Lowest energy at 5/2 flux quanta per cell in a hexagonal lattice with plane group p3

A spinless charge in the infinite plane has H = (−i∇ − A)² + V, with

V = 0.05 C₁ − 0.05 C₂ + 0.05 C₃ + 0.05 C₄
C₁ = cos x + cos y + cos(x − y)
C₂ = sin x − sin y − sin(x − y)
C₃ = sin(2x − y) − sin(x − 2y) − sin(x + y)
C₄ = sin 2x − sin 2y − sin(2x − 2y)

The coordinates are the phases bᵢ·r of the cell's reciprocal basis, so ∇² = ∂x² + ∂x∂y + ∂y², with energies in units of ħ²b₁²/2m. Reciprocal vectors G = (h, j) have integer entries, and |G|² = h² + hj + j². Lengths are in units of 1/b₁. The field B = curl A is uniform, and B times the cell's area is 2π × 5/2. Bound the bottom E₀ of the spectrum.

Bounds are rounded outwards (lower ones down, upper ones up) unless marked ≈, and the factors exp(−X/2) and √(1 − exp(−X)) below are rounded up. Percentages come from the printed numbers.

The cell's area is 4π²/√0.75, so B ≈ 0.3445806, and without V the Landau levels are (2n + 1)B. Term by term V ≥ −(0.05×3 + 0.05×3 + 0.05×3 + 0.05×3) = −0.6, and subdividing the cell proves V ≥ v = −0.335. Hence E₀ ≥ B + v ≥ 0.0095. By the diamagnetic inequality, E₀ is also at least its value with no field, which plane waves put above −0.0104. To mix the two, let K = (−i∇ − A)² ≥ B and write H = 0.8K + (0.2K + V). The bracket is at least the bottom of −0.2∇² + V, which plane waves put above −0.0617. So E₀ ≥ 0.8B − 0.0617 ≥ 0.2139, better than either.

Let P project on the lowest Landau level. It turns a wave exp(iG·r) into exp(−X/2) times a unitary, with X = |G|²/2B. These are the waves of V and V²:

wave | G² | sum of coefficients' sizes ≤ | X | exp(−X/2) ≤
C₁ | 1 | 3 | 1.451 | 0.485
C₂ | 1 | 3 | 1.451 | 0.485
C₃ | 3 | 3 | 4.35 | 0.114
C₄ | 4 | 3 | 5.804 | 0.055
C₅ = cos(2x − y) + cos(x − 2y) + cos(x + y) | 3 | 3 | 4.35 | 0.114
C₆ = cos 2x + cos 2y + cos(2x − 2y) | 4 | 3 | 5.804 | 0.055
C₇ = cos(3x − y) + cos(2x − 3y) + cos(x + 2y) | 7 | 3 | 10.2 | 0.007
C₈ = sin(3x − y) − sin(2x − 3y) − sin(x + 2y) | 7 | 3 | 10.2 | 0.007
C₉ = cos(3x − 2y) + cos(2x + y) + cos(x − 3y) | 7 | 3 | 10.2 | 0.007
C₁₁ = cos 3x + cos 3y + cos(3x − 3y) | 9 | 3 | 13.1 | 0.002
C₁₂ = sin 3x − sin 3y − sin(3x − 3y) | 9 | 3 | 13.1 | 0.002
C₁₃ = cos(4x − 2y) + cos(2x − 4y) + cos(2x + 2y) | 12 | 3 | 17.4 | 0.001
C₁₄ = cos(4x − y) + cos(3x − 4y) + cos(x + 3y) | 13 | 3 | 18.9 | 0.001
C₁₅ = cos(4x − 3y) + cos(3x + y) + cos(x − 4y) | 13 | 3 | 18.9 | 0.001
C₁₆ = cos 4x + cos 4y + cos(4x − 4y) | 16 | 3 | 23.2 | 0.001

So ‖PVP‖ ≤ 0.15×0.485 + 0.15×0.485 + 0.15×0.114 + 0.15×0.055 = 0.17085. Each wave leaks out of the level with amplitude √(1 − exp(−X)), so the squared coupling to higher levels is at most (0.15×0.876 + 0.15×0.876 + 0.15×0.994 + 0.15×0.999)² ≤ 0.3156. It's also at most ‖PV²P‖, and
V² = 0.015 − 0.0025 C₁ + 0.0075 C₂ − 0.0025 C₄ + 0.0075 C₅ − 0.0025 C₆ − 0.0025 C₇ + 0.005 C₈ − 0.0025 C₉ + 0.005 C₁₁ + 0.0025 C₁₂ + 0.00125 C₁₃ − 0.0025 C₁₄ + 0.0025 C₁₅ − 0.00125 C₁₆
makes that at most 0.015 + 0.0075×0.485 + 0.0225×0.485 + 0.0075×0.055 + 0.0225×0.114 + 0.0075×0.055 + 0.0075×0.007 + 0.015×0.007 + 0.0075×0.007 + 0.015×0.002 + 0.0075×0.002 + 0.00375×0.001 + 0.0075×0.001 + 0.0075×0.001 + 0.00375×0.001 ≤ 0.0333. The two blocks of H are at least B − 0.17085 ≥ 0.17373 and 3B + v ≥ 0.69874. The 2×2 matrix with that diagonal and squared coupling 0.0333 gives E₀ ≥ 0.1165, which is no improvement. From above, the level's Gaussian state damps each wave by exp(−X). Centred at (2/3, 4/3)π, where C₁ ≈ −1.50, C₂ ≈ 2.60, C₃ ≈ 0 and C₄ ≈ −2.60, it gives E₀ ≤ 0.2962.

The unitaries for (1, 0) and (0, 1) commute up to exp(±2πi × 2/5), so they reduce to 5×5 clock and shift matrices, times phases exp(iθ₁) and exp(iθ₂). Now let P keep N levels. At each θ, Ritz's method gives an upper bound. Any E < (2N + 1)B + v is a lower one if no eigenvalue falls below it on subtracting [PV²P − (PVP)²]/[(2N + 1)B + v − E] (Schur). The best state's energy is stationary in θ, so a grid of half-spacing δ misses it by at most ½Σ|V(G)|(|h| + |j|)²δ² ≈ 1.36δ², an allowance that the lower bounds include.

N | (2N + 1)B + v | E₀ ≥ | E₀ ≤ | width/(B − E₀) | allowance for θ | time
1 | 0.70 | 0.2481 | 0.2865 | 55% | 0.00018 | 1.9 s
2 | 1.39 | 0.2688 | 0.2823 | 19% | 0.00018 | 2.4 s
4 | 2.77 | 0.2742 | 0.2771 | 4.2% | 2.0×10⁻⁵ | 4.5 s
8 | 5.52 | 0.27518 | 0.27554 | 0.52% | 2.0×10⁻⁵ | 9.6 s
20 | 13.79 | 0.275226 | 0.275248 | 0.032% | 2.0×10⁻⁵ | 33 s

So 0.275226 ≤ E₀ ≤ 0.275248, and the lattice lowers the energy by between 0.069332 and 0.069355. The lowest level's upper bound alone finds 84% of the proved 0.069332. At other fields:

flux quanta | B | E₀ | B − E₀
0 | 0 | [−0.0104, −0.0103] | [0.0103, 0.0104]
2 | 0.27566 | [0.2139, 0.2141] | [0.0615, 0.0618]
5/2 | 0.3445806 | [0.275226, 0.275248] | [0.069332, 0.069355]
6 | 0.82699 | [0.6906, 0.6908] | [0.1361, 0.1364]